²⁸Na in Elliott's model with pairing: Casimir bounds

²⁸Na is modelled as three protons and nine neutrons in the sd shell, a finite basis of six oscillator orbitals, outside ¹⁶O. In MeV,
H = −0.05 Q·Q − 0.2 P,
where Q = Σ √(16π/5) r²Y₂ is Elliott's quadrupole operator within the shell (oscillator length 1), and P is isovector pairing, which has the eigenvalue 6 on one fully coherent L = S = 0 pair. Bound the ground-state energy E.

After allowing for any numerical error, bounds are rounded outwards (lower ones down, upper ones up). Gaps come from the printed numbers.

E is at least the sum of the terms' separate minima, which group theory bounds. Q·Q = 4C − 3L(L + 1) ≤ 4C, with the SU(3) Casimir C = λ² + μ² + λμ + 3λ + 3μ. The orbital symmetry is a Young diagram of 12 boxes, with at most four columns (for the four spin–isospin states), the first two holding at least 9. Its greatest C comes from giving its rows to orbitals (n_z, n_x, n_y) in an extreme order, with λ = Σ(n_z − n_x) and μ = Σ(n_x − n_y). For [4 3 2 2 1],
4·(2,0,0) + 3·(1,1,0) + 2·(1,0,1) + 2·(0,2,0) + (0,1,1) = (13, 8, 3), so (λ, μ) = (5, 5) and C = 105.
The best eight of the ten diagrams are:
diagram | quanta | (λ, μ) | C | −0.2 C
[4 3 2 2 1] | (13, 8, 3) | (5, 5) | 105 | −21
[4 3 2 1 1 1] | 4·(2,0,0) + 3·(1,1,0) + 2·(1,0,1) + (0,2,0) + (0,1,1) + (0,0,2) = (13, 6, 5) | (7, 1) | 81 | −16.2
[3 3 3 2 1] | 3·(2,0,0) + 3·(1,1,0) + 3·(0,2,0) + 2·(1,0,1) + (0,1,1) = (11, 10, 3) | (1, 7) | 81 | −16.2
[4 2 2 2 2] | 4·(2,0,0) + 2·(1,1,0) + 2·(1,0,1) + 2·(0,2,0) + 2·(0,1,1) = (12, 8, 4) | (4, 4) | 72 | −14.4
[4 2 2 2 1 1] | 4·(2,0,0) + 2·(1,1,0) + 2·(1,0,1) + 2·(0,2,0) + (0,1,1) + (0,0,2) = (12, 7, 5) | (5, 2) | 60 | −12
[3 3 2 2 2] | 3·(2,0,0) + 3·(1,1,0) + 2·(1,0,1) + 2·(0,2,0) + 2·(0,1,1) = (11, 9, 4) | (2, 5) | 60 | −12
[3 3 3 1 1 1] | 3·(2,0,0) + 3·(1,1,0) + 3·(1,0,1) + (0,2,0) + (0,1,1) + (0,0,2) = (12, 6, 6) | (6, 0) | 54 | −10.8
[3 3 2 2 1 1] | 3·(2,0,0) + 3·(1,1,0) + 2·(1,0,1) + 2·(0,2,0) + (0,1,1) + (0,0,2) = (11, 8, 5) | (3, 3) | 45 | −9

The SO(5) quasi-spin Casimir gives P = (12 − v)(18 − v)/8 + [t(t + 1) − T(T + 1)]/2, when v nucleons of isospin t are unpaired. For T ≥ 3, its greatest values are 17 at (v, t, T) = (0, 0, 4), 15 at (2, 1, 3), 14 at (2, 0, 3), 11 at (2, 1, 4) and 11 at (4, 2, 3). Together, E ≥ −21 − 0.2·17 = −24.4 MeV.

The density-matrix conditions DQG (⟨O†O⟩ ≥ 0 for O quadratic in the nucleon operators) and T1, T2 (⟨O†O + OO†⟩ ≥ 0 for cubic O), averaged over isospin with ⟨T²⟩ ≥ 12, treat the terms together. The caps Q·Q ≤ 420 and P ≤ 17 can be added to them. Gaps to the best upper bound are shares of the quadrupole energy's cap, 21 MeV, and the relaxations' means are uncertified.
method | bound | gap | ⟨Q·Q⟩ | ⟨P⟩ | time
separate minima | ≥ −24.40 | 11% | – | – | –
DQG | ≥ −46.98 | 119% | 857.75 | 20.43 | 90 ms
DQG, caps | ≥ −24.40 | 11% | 420.00 | 17.00 | 90 ms
DQG, T1, T2 | ≥ −28.10 | 29% | 508.33 | 13.42 | 0.8 s
DQG, T1, T2, caps | ≥ −24.40 | 11% | 420.00 | 17.00 | 0.6 s
Hartree–Fock | ≤ −19.42 | – | 362.74 | 6.45 | 0.2 s
diagonalization | ≤ −22.05 | – | 412.65 | 7.13 | 0.6 s

The DQG optimum exceeds Q·Q's cap by 437.75 and P's cap by 3.43. Adding one cap alone raises its bound to −25.21 for Q·Q and −46.54 for P. With T1 and T2, the optimum exceeds Q·Q's cap by 88.33. Bounding only the mean of T² admits states of lower isospin, for which these caps needn't hold. In the best trial state, the terms fall short of their caps by 0.05·(420 − 412.65) ≈ 0.37 MeV (Q·Q) and 0.2·(17 − 7.13) ≈ 1.97 MeV (P). In all, −24.40 ≤ E ≤ −22.05 MeV. Any other diagram raises the separate minima by at least 4.8, and E is at most 2.35 above them, so the ground state has weight at least 1 − 2.35/4.8 ≥ 0.51 in [4 3 2 2 1].